Classical Heisenberg spins on the chain, with J₁, J₂, J₃ and J₅

The infinite chain has a site at every integer x, and R is the distance between two sites. Each site has a classical unit vector S in three dimensions, and H = Σ J Sᵢ·Sⱼ, counting each pair once, with couplings labelled by symmetry class.

class | R² | example | pairs per site
1 | 1 | 0 to 1 | 1
2 | 4 | 0 to 2 | 1
3 | 9 | 0 to 3 | 1
5 | 25 | −4 to 1 | 1

Bound the ground-state energy per site, E₀, for (J₁, J₂, J₃, J₅) = (−20, 3, −7, 2), (−12, 13, 4, 2), (5, 3, 1, −1) and (−3, −2, −2, 3).

Decimal bounds are rounded outwards (lower ones down, upper ones up). The field that saturates the spins is rounded up, and gaps come from the printed bounds.

The Luttinger–Tisza method relaxes |S| = 1 on every site to ⟨|S|²⟩ = 1 on average. The energy is then a quadratic form in Fourier modes, so E₀ ≥ min λ(k), where λ is Λ = ½ Σ J e^(ik·r), summed over the separations r. Here k·r = ux.
Λ = J₁ cos u + J₂ cos 2u + J₃ cos 3u + J₅ cos 5u

Symmetric points of the zone give:
k₁ = 0°: J₁ + J₂ + J₃ + J₅
k₂ = 180°: J₂ − J₁ − J₃ − J₅

For (−20, 3, −7, 2), in terms of each class's mean C = ⟨Sᵢ·Sⱼ⟩, the energy per site is E = −20C₁ + 3C₂ − 7C₃ + 2C₅ ≥ −32. A squared sum of the spins a, b, c, … of a cluster is never negative, and averaging it over the cluster's symmetry images constrains these means. Brackets give the classes of its pairs. Elaborate squares can do better than simple ones, but are listed only where they match the best bound from λ.
On the straight row a at 0, b at 1, c at 2 [ab, bc in class 1; ac in 2], ⟨|2b − a − c|²⟩ = 6 − 8C₁ + 2C₂, so L₁ = 3 − 4C₁ + C₂ ≥ 0.
On the straight row a at −3, b at 0, c at 2 [bc in 2; ab in 3; ac in 5], ⟨|2b − a − c|²⟩ = 6 − 4C₂ − 4C₃ + 2C₅, so L₂ = 3 − 2C₂ − 2C₃ + C₅ ≥ 0.
On the straight row a at −1, b at 0, c at 1, d at 2 [ab, bc, cd in 1; ac, bd in 2; ad in 3], ⟨|b + d − a − c|²⟩ = 4 − 6C₁ + 4C₂ − 2C₃, so L₃ = 2 − 3C₁ + 2C₂ − C₃ ≥ 0. So E + 22 = L₁ + 2L₂ + 3L₃ + 7(1 − C₁) ≥ 0.
In floating point, λ = −22, 28 at the symmetric points. The least found is −22, at k₁.
Collinear spins at azimuth k·r on the site at r, with k = 0°, all at polar angle 90° (as whenever none is given), have C = (1, 1, 1, 1) and E = −22. So E₀ = −22. Relative to the size of the upper bound, the gaps were 45% (bonds) and 0 (squares).

For (−12, 13, 4, 2), E = −12C₁ + 13C₂ + 4C₃ + 2C₅ ≥ −31.
On the sites of L₁, L₄ = ⟨|a − b + c|²⟩ = 3 − 4C₁ + 2C₂ ≥ 0.
On the sites of L₂, ⟨|b + 2c − a|²⟩ = 6 + 4C₂ − 2C₃ − 4C₅, so L₅ = 3 + 2C₂ − C₃ − 2C₅ ≥ 0.
On the straight row a at −2, b at 0, c at 1, d at 3 [bc in 1; ab, cd in 2; ac, bd in 3; ad in 5], ⟨|a + b + c + d|²⟩ = 4 + 2C₁ + 4C₂ + 4C₃ + 2C₅, so L₆ = 2 + C₁ + 2C₂ + 2C₃ + C₅ ≥ 0. So E + 555/34 = (12/17)L₃ + (105/34)L₄ + (4/17)L₅ + (42/17)L₆ ≥ 0.
Here λ = 7, 19 at the symmetric points. Along k = q, with t = cos q, λ = 32t⁵ − 24t³ + 26t² − 14t − 13, which is least at t = 0.4169. The least found is −15.6537, at k = 65.4°. A grid of N steps along each reciprocal period misses at most B(2π/N)²/8, where B sums bounds on Λ's second derivatives in those phases. With B = 150, the grids N = 8, 64, 8192 (refined only where needed, in interval arithmetic) have the least λ = −13, −15.6323, −15.65368, and so prove E₀ ≥ −24.6, −15.82, −15.6537.
Coplanar spins with k = 65.4° have C = (0.4163, −0.6534, −0.9603, 0.8387) and E ≤ −15.6536. So −15.6537 ≤ E₀ ≤ −15.6536. The gaps were 98% (bonds), 4.3% (squares) and 0.00064% (Luttinger–Tisza, all from the grid and rounding). The lower bound used only ⟨|S|²⟩ = 1, so it holds for every mode. The uniform mode has eigenvalue 7, so at magnetization M, E ≥ −15.6537 + 22.6537M², and a field h ≥ 45.31, which adds −hM, saturates the spins.

For (5, 3, 1, −1), E = 5C₁ + 3C₂ + C₃ − C₅ ≥ −10.
On the sites of L₁, L₇ = ⟨|a + b + c|²⟩ = 3 + 4C₁ + 2C₂ ≥ 0.
On the sites of L₃, ⟨|a + b + c + d|²⟩ = 4 + 6C₁ + 4C₂ + 2C₃, so L₈ = 2 + 3C₁ + 2C₂ + C₃ ≥ 0. So E + 9/2 = (1/2)L₇ + L₈ + (1 − C₅) ≥ 0.
Here λ = 8, −2 at the symmetric points. Along k = q, with t = cos q, λ = −16t⁵ + 24t³ + 6t² − 3t − 3, which is least at t = −0.8112. The least found is −3.8092, at k = 144.2°. With B = 51, the grids N = 8, 64, 8192 have the least λ = −3.5355, −3.7950, −3.80918, and so prove E₀ ≥ −7.5, −3.857, −3.8092.
Coplanar spins with k = 144.2° have C = (−0.81106, 0.31565, 0.29904, 0.99985) and E ≤ −3.8091. So −3.8092 ≤ E₀ ≤ −3.8091. The gaps were 163% (bonds), 18% (squares) and 0.0026% (Luttinger–Tisza, all from the grid and rounding).

For (−3, −2, −2, 3), E = −3C₁ − 2C₂ − 2C₃ + 3C₅ ≥ −10.
On the sites of L₂, ⟨|a − b + 2c|²⟩ = 6 − 4C₂ − 2C₃ + 4C₅, so L₉ = 3 − 2C₂ − C₃ + 2C₅ ≥ 0.
On the sites of L₂, L₁₀ = ⟨|a − b + c|²⟩ = 3 − 2C₂ − 2C₃ + 2C₅ ≥ 0. So E + 53/8 = (3/4)L₁ + (3/4)L₉ + (5/8)L₁₀ + (1/4)(1 + C₅) ≥ 0.
Here λ = −4, 0 at the symmetric points. Along k = q, with t = cos q, λ = 48t⁵ − 68t³ − 4t² + 18t + 2, which is least at t = 0.8904. The least found is −6.2828, at k = 27.1°. With B = 104, the grids N = 8, 64, 8192 have the least λ = −4, −6.2720, −6.2828, and so prove E₀ ≥ −12.1, −6.40, −6.2829.
Coplanar spins with k = 27.1° have C = (0.89021, 0.58496, 0.15126, −0.71325) and E ≤ −6.2828. So −6.2829 ≤ E₀ ≤ −6.2828. The gaps were 59% (bonds), 5.4% (squares) and 0.0016% (Luttinger–Tisza, all from the grid and rounding).